A hexagon in the magnetic field B = 2.5

The vertices are (0, 0), (2, 0), (4, 1), (4, 3), (2, 3) and (0, 1). Bound the lowest eigenvalue λ₁ of the continuum (−i∇ − A)², with curl A = B and hard walls.

Bounds, including that on |A|, are rounded outwards (lower ones down, upper ones up). Percentages come from the printed bounds.

The flux is 2.5×9/2π = 3.58 quanta. Take A = B(0.1x − 0.6y + 0.7, 0.4x − 0.1y − 0.7).

corner | A/B | squared
(0, 0) | (0.7, −0.7) | 0.98
(2, 0) | (0.9, 0.1) | 0.82
(4, 1) | (0.5, 0.8) | 0.89
(4, 3) | (−0.7, 0.6) | 0.85
(2, 3) | (−0.9, −0.2) | 0.85
(0, 1) | (0.1, −0.8) | 0.65

So |A| ≤ 0.99B, and by the triangle inequality no √λₙ moves faster than 0.99 per unit of B. If the bound so carried for level n exceeds Ritz value n − 1, Lehmann–Goerisch restores tight lower bounds below n. Each step thus spends at least one level. At B = 0, where Lehmann–Goerisch starts the chain from Liu's bound on a higher level, 2.4194 ≤ λ₁ ≤ 2.4195. Each row carries one bound to the next field, checks it against the Ritz value below it, and encloses λ₁ there.

at the old B | new B | carried bound | Ritz | λ₁
λ₂₁ ≥ 35.86 | 0.04 | (√35.86 − 0.0396)² ≥ 35.38 | λ₂₀ ≤ 34.28 | 2.419 to 2.420
λ₂₀ ≥ 33.99 | 0.08 | (√33.99 − 0.0396)² ≥ 33.52 | λ₁₉ ≤ 33.02 | 2.420 to 2.421
λ₁₈ ≥ 32.21 | 0.2 | (√32.21 − 0.1188)² ≥ 30.87 | λ₁₇ ≤ 30.27 | 2.424 to 2.425
λ₁₇ ≥ 30.07 | 0.4 | (√30.07 − 0.198)² ≥ 27.93 | λ₁₆ ≤ 27.53 | 2.440 to 2.441
λ₁₅ ≥ 26.94 | 0.52 | (√26.94 − 0.1188)² ≥ 25.72 | λ₁₄ ≤ 25.51 | 2.454 to 2.455
λ₁₄ ≥ 25.25 | 0.58 | (√25.25 − 0.0594)² ≥ 24.65 | λ₁₃ ≤ 24.28 | 2.463 to 2.464
λ₁₃ ≥ 24.14 | 0.84 | (√24.14 − 0.2574)² ≥ 21.67 | λ₁₂ ≤ 21.51 | 2.510 to 2.511
λ₁₂ ≥ 21.39 | 0.92 | (√21.39 − 0.0792)² ≥ 20.66 | λ₁₁ ≤ 20.56 | 2.529 to 2.530
λ₁₁ ≥ 20.39 | 1.1 | (√20.39 − 0.1782)² ≥ 18.81 | λ₁₀ ≤ 18.66 | 2.575 to 2.576
λ₁₀ ≥ 18.54 | 1.3 | (√18.54 − 0.198)² ≥ 16.87 | λ₉ ≤ 16.69 | 2.636 to 2.637
λ₉ ≥ 16.64 | 1.34 | (√16.64 − 0.0396)² ≥ 16.31 | λ₈ ≤ 16.22 | 2.650 to 2.651
λ₈ ≥ 16.15 | 1.7 | (√16.15 − 0.3564)² ≥ 13.41 | λ₇ ≤ 13.24 | 2.787 to 2.788
λ₇ ≥ 13.19 | 1.8 | (√13.19 − 0.099)² ≥ 12.48 | λ₆ ≤ 12.38 | 2.830 to 2.831
λ₆ ≥ 12.33 | 2.18 | (√12.33 − 0.3762)² ≥ 9.829 | λ₅ ≤ 9.666 | 3.015 to 3.016
λ₅ ≥ 9.659 | 2.26 | (√9.659 − 0.0792)² ≥ 9.172 | λ₄ ≤ 9.119 | 3.058 to 3.059
λ₄ ≥ 9.059 | 2.5 | (√9.059 − 0.2376)² ≥ 7.685 | λ₃ ≤ 6.401 | 3.19440 to 3.19447

After 16 steps with 526 quintic functions (5.1 s), 3.19440 ≤ λ₁ ≤ 3.19447, a width of 0.0090% of the magnetic shift, which is about 3.19447 − 2.4194 = 0.77507. Also 4.482 ≤ λ₂ ≤ 4.483 and 6.399 ≤ λ₃ ≤ 6.401. The Landau bound λ₁ ≥ B reaches 78% of λ₁, and the diamagnetic bound, which is the field-free 2.4194, reaches 76%. Uncertified, the field-free state has the position covariance C ≈ [0.380, 0.116; 0.116, 0.258], so its shift B² det C/tr C ≈ 0.829 in the best linear gauge is 1.07 times the true one.